Lowest energy at 10 flux quanta per cell in a square lattice with plane group p4

A spinless charge in the infinite plane has H = (−i∇ − A)² + V, with

V = 0.05 C₁ + 0.1 C₂ − 0.05 C₃ + 0.05 C₄
C₁ = cos x + cos y
C₂ = cos x cos y
C₃ = cos(2x + y) + cos(x − 2y)
C₄ = cos(2x − y) + cos(x + 2y)

Lengths are in units of a/2π and energies of (2πħ/a)²/2m, for a square of side a. Reciprocal vectors G = (h, j) have integer entries, and |G|² = h² + j². The field B = curl A is uniform, and B times the cell's area is 2π × 10. Bound the bottom E₀ of the spectrum.

Bounds are rounded outwards (lower ones down, upper ones up) unless marked ≈, and the factors exp(−X/2) and √(1 − exp(−X)) below are rounded up. Percentages come from the printed numbers.

The cell's area is 4π², so B ≈ 1.59154943, and without V the Landau levels are (2n + 1)B. Term by term V ≥ −(0.05×2 + 0.1×1 + 0.05×2 + 0.05×2) = −0.4, and subdividing the cell proves V ≥ v = −0.196. Hence E₀ ≥ B + v ≥ 1.3955. By the diamagnetic inequality, E₀ is also at least its value with no field, which plane waves put above −0.0046. To mix the two, let K = (−i∇ − A)² ≥ B and write H = 0.9K + (0.1K + V). The bracket is at least the bottom of −0.1∇² + V, which plane waves put above −0.0324. So E₀ ≥ 0.9B − 0.0324 ≥ 1.3999, better than either.

Let P project on the lowest Landau level. It turns a wave exp(iG·r) into exp(−X/2) times a unitary, with X = |G|²/2B. These are the waves of V and V²:

wave | G² | sum of coefficients' sizes ≤ | X | exp(−X/2) ≤
C₁ | 1 | 2 | 0.314 | 0.855
C₂ | 2 | 1 | 0.6283 | 0.731
C₃ | 5 | 2 | 1.571 | 0.456
C₄ | 5 | 2 | 1.571 | 0.456
C₅ = cos 2x + cos 2y | 4 | 2 | 1.257 | 0.534
C₆ = cos 2x cos 2y | 8 | 1 | 2.513 | 0.285
C₉ = cos(3x − y) + cos(x + 3y) | 10 | 2 | 3.142 | 0.208
C₁₀ = cos(3x + 2y) + cos(2x − 3y) | 13 | 2 | 4.084 | 0.130
C₁₁ = cos(3x − 2y) + cos(2x + 3y) | 13 | 2 | 4.084 | 0.130
C₁₂ = cos 4x + cos 4y | 16 | 2 | 5.0265 | 0.082
C₁₃ = cos 3x cos 3y | 18 | 1 | 5.65 | 0.060
C₁₄ = cos(4x + 2y) + cos(2x − 4y) | 20 | 2 | 6.28 | 0.044
C₁₅ = cos(4x − 2y) + cos(2x + 4y) | 20 | 2 | 6.28 | 0.044

So ‖PVP‖ ≤ 0.1×0.855 + 0.1×0.731 + 0.1×0.456 + 0.1×0.456 = 0.2498. Each wave leaks out of the level with amplitude √(1 − exp(−X)), so the squared coupling to higher levels is at most (0.1×0.52 + 0.1×0.684 + 0.1×0.891 + 0.1×0.891)² ≤ 0.0892. It's also at most ‖PV²P‖, and
V² = 0.01 + 0.005 C₁ + 0.005 C₃ + 0.00125 C₅ + 0.0025 C₆ + 0.005 C₉ − 0.0025 C₁₀ + 0.0025 C₁₁ − 0.0025 C₁₂ − 0.005 C₁₃ + 0.00125 C₁₄ + 0.00125 C₁₅
makes that at most 0.01 + 0.01×0.855 + 0.01×0.456 + 0.0025×0.534 + 0.0025×0.285 + 0.01×0.208 + 0.005×0.13 + 0.005×0.13 + 0.005×0.082 + 0.005×0.06 + 0.0025×0.044 + 0.0025×0.044 ≤ 0.0295. The two blocks of H are at least B − 0.2498 ≥ 1.34174 and 3B + v ≥ 4.57864. The 2×2 matrix with that diagonal and squared coupling 0.0295 gives E₀ ≥ 1.3326, which is no improvement. From above, the level's Gaussian state damps each wave by exp(−X). Centred at (1/3, 7/6)π, where C₁ ≈ −0.37, C₂ ≈ −0.43, C₃ ≈ 1.87 and C₄ ≈ −0.50, it gives E₀ ≤ 1.5305.

The unitaries for (1, 0) and (0, 1) commute up to exp(±2πi × 1/10), so they reduce to 10×10 clock and shift matrices, times phases exp(iθ₁) and exp(iθ₂). Now let P keep N levels. At each θ, Ritz's method gives an upper bound. Any E < (2N + 1)B + v is a lower one if no eigenvalue falls below it on subtracting [PV²P − (PVP)²]/[(2N + 1)B + v − E] (Schur). The best state's energy is stationary in θ, so a grid of half-spacing δ misses it by at most ½Σ|V(G)|(|h| + |j|)²δ² ≈ 1.15δ², an allowance that the lower bounds include.

N | (2N + 1)B + v | E₀ ≥ | E₀ ≤ | width/(B − E₀) | allowance for θ | time
1 | 4.58 | 1.5100 | 1.5119 | 2.4% | 3.9×10⁻⁵ | 0.5 s
2 | 7.76 | 1.51072 | 1.51137 | 0.81% | 4.3×10⁻⁶ | 1.1 s
4 | 14.13 | 1.510808 | 1.510847 | 0.048% | 4.3×10⁻⁶ | 2.2 s
8 | 26.86 | 1.5108100 | 1.5108145 | 0.0056% | 4.3×10⁻⁶ | 6.5 s

So 1.5108100 ≤ E₀ ≤ 1.5108145, and the lattice lowers the energy by between 0.0807349 and 0.0807395. The lowest level's upper bound alone finds 99% of the proved 0.0807349. At other fields:

flux quanta | B | E₀ | B − E₀
0 | 0 | [−0.0046, −0.0045] | [0.0045, 0.0046]
5 | 0.79577 | [0.7453, 0.7456] | [0.0501, 0.0505]
10 | 1.59154943 | [1.5108100, 1.5108145] | [0.0807349, 0.0807395]
20 | 3.183099 | [3.0702, 3.0704] | [0.1126, 0.1129]